A ladder of bounds on the lowest ¹A₁, ³B₁ and ¹B₁ levels of He₂H₂⁴⁺ (butterfly, R = 1.5 bohr)

Two electrons move in the continuum around fixed nuclei: two equilateral triangles of side R share the edge He(1)–He(2) and have their tips at H(1) and H(2), with a dihedral angle of 120°, where R = 1.5. In atomic units Ĥ = h₁ + h₂ + 1/r₁₂, with h = −∇²/2 − 2/r_He(1) − 2/r_He(2) − 1/r_H(1) − 1/r_H(2). Energies omit the nuclear repulsion, 4·2/1.5 + 4/1.5 + 1/2.25 ≈ 8.444. The point group is C2v, with He(1) at (0.75, 0, −0.22), He(2) at (−0.75, 0, −0.22), H(1) at (0, 1.13, 0.43) and H(2) at (0, −1.13, 0.43). In each of the sectors ¹A₁ (totally symmetric), ³B₁ (transforming like x) and ¹B₁, the levels are E₀ ≤ E₁ ≤ …, with each multiplet counted once. Enclose E₀.

Bounds are rounded outwards (lower ones and ρ down, upper ones up). Percentage gaps come from the printed numbers.

The simplest bound unites the centres. With the hydrogen-like g_A = −∇²/2 − 6/r_A, h = (1/3)g_He(1) + (1/3)g_He(2) + (1/6)g_H(1) + (1/6)g_H(2), so dropping the repulsion and filling each g's shells gives at least −36 for singlets (1s²) and −22.5 for triplets (1s 2s). The states of h below −0.86 are counted by the eigenvalues above 1 of its Birman–Schwinger kernel. Expanding that in 2024 Sturmians, with a bound on the rest, shows that eigenvalue number 30 is at most 0.953, so there are only 29: 12×a₁ + 7×b₁ + 7×b₂ + 3×a₂. Gaussian orbitals |i⟩ approximate those, and 3×a₁ + b₂ + a₂ + 2×b₁ more allow for correlation. Bounds on their residuals prove h ≥ Σ eᵢ|i⟩⟨i| − 0.86(1 − P), where P projects on all 36. These are the main ones used below, with their radius about the centre of charge, their mean inverse distance from each kind of centre (which shows where they sit) and their e:

orbital | √⟨r²⟩ | ⟨1/r_He(1)⟩ | ⟨1/r_H(1)⟩ | e
1a₁ | 0.951 | 1.36 | 0.75 | −5.092
1b₁ | 1.13 | 1.47 | 0.65 | −4.084
2a₁ | 1.47 | 0.77 | 0.82 | −2.942
3a₁ | 1.9 | 0.68 | 0.63 | −2.315
2b₁ | 2.2 | 0.61 | 0.51 | −1.890
3b₁ | 2.5 | 0.57 | 0.41 | −1.738

¹A₁ has 15·16/2 (a₁⊗a₁) + 9·10/2 (b₁⊗b₁) + 8·9/2 (b₂⊗b₂) + 4·5/2 (a₂⊗a₂) = 211 configurations. ³B₁ has 15·9 (a₁⊗b₁) + 8·4 (b₂⊗a₂) = 167 configurations. ¹B₁ has 15·9 (a₁⊗b₁) + 8·4 (b₂⊗a₂) = 167 configurations. Without repulsion a configuration has its bare energy, the sum of its e. A state with an electron outside P is only known to lie above −5.092 − 0.86 = −5.952, a ceiling on every bound from these orbitals. Bazley's projection restores part of the repulsion: by Cauchy–Schwarz, 1/r₁₂ is at least the operator that is (Q r₁₂ Q)⁻¹ on a set Q of configurations and 0 elsewhere, so that replacement lowers every level.

Alone in Q, a configuration is lifted by 1/⟨r₁₂⟩, which is less than its true ⟨1/r₁₂⟩, while the others stay at their bare energies. The lowest few are:

sector | configuration | bare | ⟨r₁₂⟩ | bare + 1/⟨r₁₂⟩ | ⟨1/r₁₂⟩
¹A₁ | (1a₁)² | −5.092 − 5.092 = −10.184 | 1.217 | −9.36 | 1.08
¹A₁ | (1b₁)² | −4.084 − 4.084 = −8.168 | 1.416 | −7.46 | 1.03
¹A₁ | 1a₁ 2a₁ | −5.092 − 2.942 = −8.034 | 1.542 | −7.39 | 0.842
¹A₁ | 1a₁ 3a₁ | −5.092 − 2.315 = −7.407 | 1.923 | −6.89 | 0.691
³B₁ | 1a₁ 1b₁ | −5.092 − 4.084 = −9.176 | 1.656 | −8.57 | 0.679
³B₁ | 1b₁ 2a₁ | −4.084 − 2.942 = −7.026 | 1.788 | −6.47 | 0.642
³B₁ | 1a₁ 2b₁ | −5.092 − 1.890 = −6.982 | 2.254 | −6.54 | 0.526
³B₁ | 1a₁ 3b₁ | −5.092 − 1.738 = −6.830 | 2.457 | −6.42 | 0.485
¹B₁ | 1a₁ 1b₁ | −5.092 − 4.084 = −9.176 | 1.009 | −8.18 | 1.34
¹B₁ | 1b₁ 2a₁ | −4.084 − 2.942 = −7.026 | 1.734 | −6.45 | 0.746
¹B₁ | 1a₁ 2b₁ | −5.092 − 1.890 = −6.982 | 2.233 | −6.53 | 0.585
¹B₁ | 1a₁ 3b₁ | −5.092 − 1.738 = −6.830 | 2.440 | −6.42 | 0.538

With Q made of all configurations of the lowest orbitals (39 s in all), each sector's first two levels are bounded as follows:

orbitals | size of Q in ¹A₁ | E₀ ≥ | E₁ ≥ | size of Q in ³B₁ | E₀ ≥ | E₁ ≥ | size of Q in ¹B₁ | E₀ ≥ | E₁ ≥
1 | 1 | −9.363 | −8.168 | 0 | −9.176 | −7.026 | 0 | −9.176 | −7.026
2 | 2 | −9.331 | −8.034 | 1 | −8.573 | −7.026 | 1 | −8.186 | −7.026
3 | 3 | −9.324 | −8.034 | 1 | −8.573 | −7.026 | 1 | −8.186 | −7.026
4 | 5 | −9.317 | −7.445 | 2 | −8.573 | −6.982 | 2 | −8.177 | −6.982
6 | 12 | −9.295 | −7.438 | 4 | −8.555 | −6.982 | 4 | −8.160 | −6.982
9 | 17 | −9.293 | −7.435 | 10 | −8.552 | −6.830 | 10 | −8.145 | −6.830
13 | 34 | −9.287 | −7.418 | 21 | −8.548 | −6.542 | 21 | −8.128 | −6.556
29 | 140 | −9.279 | −7.410 | 105 | −8.542 | −6.530 | 105 | −8.114 | −6.547
32 | 175 | −9.259 | −7.401 | 122 | −8.531 | −6.527 | 122 | −8.105 | −6.545
36 | 211 | −9.251 | −7.388 | 167 | −8.523 | −6.517 | 167 | −8.055 | −6.537

For a normalized ψ of K symmetrized correlated Gaussians, λ = ⟨Ĥ⟩ is an upper bound and r = (Ĥ − λ)ψ is the residual. If λ < ρ ≤ E₁, then (Ĥ − E₀)(Ĥ − ρ) ≥ 0, which gives Temple's E₀ ≥ λ − ‖r‖²/(ρ − λ). Even with half its kinetic energy, h is certified to stay above −7.3. So with T the electrons' kinetic energy and any s > 0, Ĥ + c ≥ (T + s)/2 for c = 14.6 + s/2. Dividing the product by Ĥ + c discounts the residual's short wavelengths, and gives the weighted bound E₀ ≥ λ − μ(ρ + c)/(ρ − λ) for a certified μ ≥ 2⟨r|(T + s)⁻¹|r⟩. Both norms are rounded up far enough to cover the rounding of λ.

¹A₁ has ρ = −7.388, s = 2 and c = 15.6:

K | λ | ‖r‖² | μ | Temple's bound | weighted bound | seconds
4 | −9.153 | 5.63 | 0.114 | −12.35 | −9.684 | 0.2
8 | −9.194 | 3.65 | 0.0297 | −11.22 | −9.330 | 0.5
16 | −9.2046 | 1.70 | 0.00670 | −10.141 | −9.2349 | 1.1
32 | −9.20675 | 0.793 | 0.00114 | −9.643 | −9.21190 | 2.5
64 | −9.207151 | 0.312 | 0.000107 | −9.379 | −9.207635 | 8.4
128 | −9.2071855 | 0.148 | 1.34×10⁻⁵ | −9.2886 | −9.2072460 | 25
256 | −9.20718957 | 0.0727 | 1.96×10⁻⁶ | −9.2472 | −9.20719842 | 98

In the last row ρ − λ = 1.81918957, so the weighted bound subtracts 1.96×10⁻⁶·8.212/1.81918957 ≤ 0.00000885.

³B₁ has ρ = −6.517, s = 5 and c = 17.1:

K | λ | ‖r‖² | μ | Temple's bound | weighted bound | seconds
4 | −8.472 | 6.30 | 0.0652 | −11.70 | −8.825 | 0.2
8 | −8.5021 | 4.33 | 0.0190 | −10.69 | −8.6034 | 0.5
16 | −8.5095 | 1.81 | 0.00349 | −9.418 | −8.5281 | 1.3
32 | −8.51090 | 0.639 | 0.000494 | −8.832 | −8.51353 | 3.2
64 | −8.511089 | 0.290 | 5.34×10⁻⁵ | −8.657 | −8.511373 | 8.3
128 | −8.5111076 | 0.127 | 7.11×10⁻⁶ | −8.5748 | −8.5111454 | 28
256 | −8.51111006 | 0.0645 | 1.01×10⁻⁶ | −8.5435 | −8.51111543 | 100

In the last row ρ − λ = 1.99411006, so the weighted bound subtracts 1.01×10⁻⁶·10.583/1.99411006 ≤ 0.00000537.

¹B₁ has ρ = −6.537, s = 5 and c = 17.1:

K | λ | ‖r‖² | μ | Temple's bound | weighted bound | seconds
4 | −7.912 | 6.03 | 0.0901 | −12.30 | −8.605 | 0.1
8 | −7.948 | 3.87 | 0.0310 | −10.70 | −8.181 | 0.3
16 | −7.9621 | 1.96 | 0.00755 | −9.34 | −8.0181 | 0.6
32 | −7.96512 | 0.822 | 0.00117 | −8.541 | −7.97378 | 1.7
64 | −7.965576 | 0.384 | 0.000133 | −8.235 | −7.966560 | 5.5
128 | −7.965624 | 0.162 | 1.56×10⁻⁵ | −8.080 | −7.965740 | 28
256 | −7.9656303 | 0.0716 | 2.44×10⁻⁶ | −8.0158 | −7.9656484 | 85

In the last row ρ − λ = 1.4286303, so the weighted bound subtracts 2.44×10⁻⁶·10.563/1.4286303 ≤ 0.0000181.

Here are the lower bounds together. In brackets is each one's gap to the best upper bound, relative to the ionization energy (the ion's ground energy, from a separate trial function, less this level's upper bound: −5.091 + 9.207 = 4.116 for ¹A₁, −5.091 + 8.511 = 3.420 for ³B₁, −5.091 + 7.965 = 2.874 for ¹B₁).

method | ¹A₁ | ³B₁ | ¹B₁
united centres | −36 (651%) | −22.5 (409%) | −36 (975%)
bare | −10.184 (24%) | −9.176 (19%) | −9.176 (42%)
Bazley, one configuration | −9.363 (3.8%) | −8.573 (1.8%) | −8.186 (7.7%)
Bazley, 36 orbitals | −9.251 (1.1%) | −8.523 (0.35%) | −8.055 (3.1%)
Temple | −9.2472 (0.97%) | −8.5435 (0.95%) | −8.0158 (1.7%)
weighted | −9.20719842 (0.00022%) | −8.51111543 (0.00016%) | −7.9656484 (0.00063%)
E₀ ∈ | [−9.20719842, −9.20718957] | [−8.51111543, −8.51111006] | [−7.9656484, −7.9656303]

³B₁ − ¹A₁ is in [0.69607414, 0.69608836], and the first row whose bound on ³B₁ proves that order is "bare". ¹B₁ − ¹A₁ is in [1.24154117, 1.24156812], and the first row whose bound on ¹B₁ proves that order is "bare". Adding at least 8.444 for the centres puts ¹A₁ above −0.764, at least 3.236 above separated ground-state He⁺ + He⁺ + H⁺ + H⁺ (−2 − 2 = −4). Adding at least 8.444 for the centres puts ³B₁ above −0.068, at least 3.932 above separated ground-state He⁺ + He⁺ + H⁺ + H⁺. The lowest triplet is ³B₁, as the same methods give ³B₂ ≥ −7.669, ³A₁ ≥ −7.424 and ³A₂ ≥ −6.664. The last trial functions have these means, which are not bounds (Σ runs over the electrons, and equivalent centres are averaged):

state | kinetic energy | r₁₂ | 1/r₁₂ | Σ1/r_He(1) | Σ1/r_H(1)
¹A₁ | 3.435 | 1.40 | 0.888 | 2.636 | 1.494
³B₁ | 4.740 | 1.73 | 0.647 | 2.784 | 1.382
¹B₁ | 4.052 | 1.21 | 1.086 | 2.571 | 1.409